Quantum Max Cut on a polyhedron of 14 triangles and 3 quadrilaterals, with weights

On 12 qubits, hᵢⱼ = (1 − SWAPᵢⱼ)/2 projects on a singlet. Bound the top eigenvalue λ of Σ w hᵢⱼ over the 27 edges:
w = 3 on 2–4, 2–11, 3–4, 3–7, 3–9, 4–7, 6–7, 6–12, 9–10, 10–11, 10–12, 11–12
w = 2 on 1–2, 1–3, 1–10, 4–5, 5–6, 5–11, 7–8, 8–9, 8–12
w = 1 on 2–3, 2–10, 4–6, 6–11, 7–9, 9–12

Bounds are rounded outwards (lower ones down, upper ones up). Percentages come from the printed bounds, and the share of λ that the matching achieves is rounded down.

Any state's score bounds λ from below. A maximum cut, {1,4,7,9,11,12} | {2,3,5,6,8,10}, misses 2–3, 2–10, 4–7, 5–6, 7–9, 9–12, 11–12, and scores 48/2 as a product state. Singlets on the matching 1–3, 2–4, 5–11, 6–7, 8–9, 10–12 leave 1/4 on the other edges, and score 15 + 45/4 = 26.25.

From above, a star of d edges has Σh ≤ (d+1)/2, so the positive parts of 2⟨h⟩ − 1 form a fractional matching. Its dual, yᵢ + yⱼ ≥ w with y = 3/2 on {2,3,4,6,7,9,10,11,12} and 1/2 on {1,5,8}, gives λ ≤ (60 + 15)/2 = 37.5.

Squares of Hermitian operators are nonnegative, and expand by h² = h and {hᵢⱼ, hᵢₖ} = (hᵢⱼ + hᵢₖ − hⱼₖ)/2. Images are under the 6 symmetries generated by (1 5 8)(2 6 9)(3 4 7)(10 11 12) and (3 10)(4 11)(7 12).
  (2 − (h₁,₂ + h₁,₃ + h₁,₁₀))² = 4 − 2(h₁,₂ + h₁,₃ + h₁,₁₀) − 0.5(h₂,₃ + h₂,₁₀ + h₃,₁₀), weight 221, 3 images
  (8 − 4(h₁,₂ + h₂,₄ + h₂,₁₁) − (h₂,₃ + h₂,₁₀))² = 64 − 28(h₁,₂ + h₂,₄ + h₂,₁₁) − 8.5(h₂,₃ + h₂,₁₀) − 2(h₁,₃ + h₁,₁₀ + h₃,₄ + h₃,₁₁ + h₄,₁₀ + h₁₀,₁₁) − 8(h₁,₄ + h₁,₁₁ + h₄,₁₁) − 0.5h₃,₁₀, weight 27, 3 images
  (9 − 3(h₁,₃ + h₃,₄) − 4h₃,₇ − 5h₃,₉)² = 81 − 27(h₁,₃ + h₃,₄) − 34h₃,₇ − 40h₃,₉ − 4.5h₁,₄ − 6(h₁,₇ + h₄,₇) − 7.5(h₁,₉ + h₄,₉) − 10h₇,₉, weight 26, 6 images
The weighted sum is ≥ 0, with constant 3×221×4 + 3×27×64 + 6×26×81 = 20472. Dropping non-edges, each coefficient of −h should reach 599w:
  1–2, 5–6, 8–9: 221×2 + 27×28 = 1198
  1–3, 1–10, 4–5, 5–11, 7–8, 8–12: 221×2 + 27×2 + 26×27 = 1198
  2–3, 2–10, 4–6, 6–11, 7–9, 9–12: 221×0.5 + 27×8.5 + 26×10 = 600
  2–4, 2–11, 3–9, 6–7, 6–12, 9–10: 27×28 + 26×40 = 1796, short by 1 each
  3–4, 3–7, 4–7, 10–11, 10–12, 11–12: 27×2 + 26×27 + 26×34 + 26×6 = 1796, short by 1 each
Since h ≤ 1, λ ≤ (20472 + 12)/599 < 34.1970.

Diagonalization certifies 32.0472 ≤ λ ≤ 32.0473. Measured from the lower end, the stars are 17% off and these squares 6.7%. At level k of a hierarchy, a semidefinite program finds the best sum of squares of degree-k polynomials in Paulis or swaps:
  Pauli level 1 (14 moments): λ ≤ 44.9389, 40% off
  swap level 1 (278 moments, 0.1 s): λ ≤ 32.5634, 1.6% off
  Pauli level 2 (278 moments, 0.4 s): λ ≤ 32.2420, 0.61% off

Uncertified ⟨h⟩ at swap level 1 (in brackets, the top eigenstate), for one edge of each symmetry class: 0.57 (0.48) on 1–2, 0.66 (0.68) on 1–3, 0.12 (0.14) on 2–3, 0.68 (0.70) on 2–4, 0.46 (0.42) on 3–4.

Total spin 6 scores 0. For each lower total spin S, the top eigenvalue, and its bound from swap level 1 with ⟨hS²⟩ = S(S+1)⟨h⟩ imposed:
  S = 5, irrep [11,1], dimension 12 − 1 = 11: x/2 ≈ 8.854, where x² − 22x + 76 = 0; bound 9.323
  S = 4, irrep [10,2], dimension 66 − 12 = 54: 16.765; bound 17.814
  S = 3, irrep [9,3], dimension 220 − 66 = 154: 23.395; bound 24.141
  S = 2, irrep [8,4], dimension 495 − 220 = 275: 27.435; bound 28.593
  S = 1, irrep [7,5], dimension 792 − 495 = 297: 30.216; bound 31.348
  S = 0, irrep [6,6], dimension 924 − 792 = 132: 32.047; bound 32.561
Only S = 0 has a bound reaching λ.

By the printed squares alone, the matching achieves 26.25/34.1970 ≥ 76.7% of λ.